Ground-state conditions on ⟨XX⟩ for the spin-1/2 anisotropic XY model in a field on a partly diamond-decorated hexaboride net, J = (1, 0.5, 0.4), η = 0.5, h = 1.2

Spins 1/2 with Pauli matrices X, Y, Z sit on the infinite hexaboride net with each bond of one kind replaced by a bonded pair of sites, each joined to both its ends. Its 3D cell has twelve sites (A1 to A6, B1 to B6), and B5(1,0,0) is B5 shifted by (1,0,0) cells. Each cell's 27 bonds form three symmetry classes:
class 1, J₁ = 1: A1–A2, A1–A3, A1–A4, A1–A5, A2–A3, A2–A4, A2–A6, A3–A5, A3–A6, A4–A5, A4–A6, A5–A6 (original bonds, making octahedra)
class 2, J₂ = 0.5: A1–B5(1,0,0), A1–B6(1,0,0), A2–B1, A2–B4, A3–B2, A3–B3, A4–B2(0,0,1), A4–B3(0,0,1), A5–B1(0,1,0), A5–B4(0,1,0), A6–B5, A6–B6 (making squares)
class 3, J₃ = 0.4: B1–B4, B2–B3, B5–B6 (making dimers)
H = Σ J (XᵢXⱼ + η YᵢYⱼ) − h Σ Zᵢ counts each bond once, with η = 0.5 and h = 1.2. Bound x₂, the mean of ⟨XX⟩ over the class-2 bonds, from both sides, for every periodic state that has the least energy per site, e.

Bounds and ranges are rounded outwards (lower ends down, upper ends up). Widths and percentages come from the printed numbers.

Let x₁, x₂, x₃ be the means of ⟨XX⟩ over each class, y₁, y₂, y₃ those of ⟨YY⟩ over each class and m(A), m(B) those of ⟨Z⟩ over each letter's sites. Then e = x₁ + 0.5 x₂ + 0.1 x₃ + 0.5 y₁ + 0.25 y₂ + 0.05 y₃ − 0.6 m(A) − 0.6 m(B). A ground state is stationary, ⟨[H, O]⟩ = 0 for any local O. It is also stable, ⟨P†[H, P]⟩ ≥ 0, as no local operator P can lower its energy (Bratteli–Kishimoto–Robinson). Both conditions are linear in the state, so they survive averaging over symmetries.

Call A1 site 0 and its neighbours A2, A3, A4, A5, B5(1,0,0), B6(1,0,0) sites 1 to 6. Then
  [H, X₀]/2i = −1.2 Y₀ − 0.5 Z₀Y₁ − 0.5 Z₀Y₂ − 0.5 Z₀Y₃ − 0.5 Z₀Y₄ − 0.25 Z₀Y₅ − 0.25 Z₀Y₆
  [H, Y₀]/2i = 1.2 X₀ + Z₀X₁ + Z₀X₂ + Z₀X₃ + Z₀X₄ + 0.5 Z₀X₅ + 0.5 Z₀X₆
For P = aX₀ + ibY₀, stability reads a²(1.2 m(A) − 2y₁ − 0.5 y₂) + 2ab(−1.2) + b²(1.2 m(A) − 4x₁ − x₂) ≥ 0 for all real a and b. In particular a = ±b gives 2.4 m(A) − 2y₁ − 0.5 y₂ − 4x₁ − x₂ − 2.4 ≥ 0 and 2.4 m(A) − 2y₁ − 0.5 y₂ − 4x₁ − x₂ + 2.4 ≥ 0.
Stationarity of Y₀X₁, with equivalent strings merged and A6 as site 7 and B1 as site 8, is
  0.5 m(A) + 1.2 x₁ − 1.2 y₁ − ⟨Y₀Z₁Y₂⟩ − 0.5 ⟨Y₀Z₁Y₇⟩ − 0.5 ⟨Y₀Z₁Y₈⟩ + 2⟨Z₀X₁X₂⟩ + ⟨Z₀X₁X₄⟩ + ⟨Z₀X₁X₅⟩ = 0.

Any state bounds e from above. These repeat a unit along the given cell vectors, perhaps with commuting or disjoint gates on top, so that interval arithmetic can evaluate them on the infinite lattice.
optimized unit | repeated by | e ≤
twelve unentangled spins | (1,0,0) (0,1,0) (0,0,1) | −1.3250
twelve spins with 27 commuting gates exp(−iθSᶻSᶻ), one a bond, in local axes | (1,0,0) (0,1,0) (0,0,1) | −1.3332
two 12-site clusters | (1,0,0) (0,1,1) (0,1,−1) | −1.3338
two 12-site clusters joined by six 4-site gates | (1,0,0) (0,1,0) (0,0,2) | −1.3356

The matrix ⟨P†Q⟩ over any list of operators is positive semidefinite in every state. A ground state averaged over symmetries keeps its energy, so entries can be equated under translations and 96 point operations, and many vanish or coincide by spin symmetries and time reversal. Optimizing over the remaining entries, or moments, is a semidefinite program, whose dual certificate is verified in interval arithmetic. Lists are centred on A1 and B1, with 1 included, and reach is the sum of an operator's sites' distances from the centre, in bonds. This positivity uses X, Y, Z to reach 3 (81+90); H's own bond strings to reach 4 (58+42); other Pauli strings on bonds to reach 2 (77+35); products of spins two steps apart to reach 2 (180+81). Stability uses X, Y, Z to reach 2 (51+36); bond strings to reach 1 (54+27). The equations come from those short products O of two listed operators whose commutator needs no new moment. Each row minimizes and maximizes x₂, and also e where no trial energy is assumed.
row | constraints | moments | equations | x₂ | width, of the possible 2 | e | seconds for x₂
1 | positivity, and e at most the unentangled state's | 1112 | 0 | −0.533 to −0.138 | 20% | ≥ −1.3467 | 7
2 | positivity, and e at most the best trial state's | 1112 | 0 | −0.482 to −0.198 | 14% | ≥ −1.3467 | 5
3 | positivity and stationarity, with no trial state | 1112 | 30 | −0.758 to 0.816 | 79% | −1.3461 to 1.9252 | 4
4 | row 3, and stability for P on one site | 1112 | 30 | −0.458 to 0.017 | 24% | −1.3461 to −1.2003 | 6
5 | row 3, and stability for sums of one-site operators | 1140 | 39 | −0.453 to 0.011 | 23% | −1.3461 to −1.2082 | 8
6 | row 5, with bond strings in those sums | 1315 | 81 | −0.453 to 0.011* | 23% | −1.3461 to −1.2082* | 29
7 | row 6 without stationarity | 1315 | 0 | −1.000 to 0.870* | 94% | −1.3467 to −0.9047* | 32
8 | row 6, and e at most the best trial state's | 1315 | 81 | −0.442 to −0.198* | 12% | ≥ −1.3461 | 31
9 | row 8 with longer lists | 3531 | 259 | −0.442 to −0.198* | 12% | ≥ −1.3461 | 50

A * marks a valid bound from a solve that stopped short. A row inherits any bound of a row whose constraints it includes, where that is tighter than its own solve gave. Row 9 takes X, Y, Z to reach 4 (159+126); H's own bond strings to reach 5 (86+90); other Pauli strings on bonds to reach 4 (203+147) for positivity and X, Y, Z to reach 3 (81+90); bond strings to reach 2 (99+45) for stability. With no wavefunction at all, the conditions prove e ≤ −1.2082, which is weaker than even the unentangled state.

The rows' certificates aren't printed. Row 3 gives the best lower bound on e, and a trial state the best upper one. So −1.3461 ≤ e ≤ −1.3356, which is 0.0106 to 0.0211 below the unentangled state's −1.3250. Diagonalizing 12 sites with periods (1,0,0) (0,1,0) (0,0,1) gives an uncertified −1.3459.
The result is −0.442 ≤ x₂ ≤ −0.198, from row 8. The unentangled state has −0.316, and the best trial state has −0.320. Row 8 also bounds other symmetry-averaged means:
mean | proved range
x₁ | −0.397 to −0.056 (valid, but the solve stopped short)
x₃ | −0.066 to 0.281 (valid, but the solve stopped short)
y₁ | −0.371 to 0.201 (valid, but the solve stopped short)
XX on A1–A6(1,0,0) (2 steps apart) | 0.033 to 0.809 (valid, but the solve stopped short)
XX on A1–A6 (2 steps apart) | 0.325 to 0.712 (valid, but the solve stopped short)
XX on A1–A2(1,0,0) (3 steps apart) | −0.447 to 0.040 (valid, but the solve stopped short)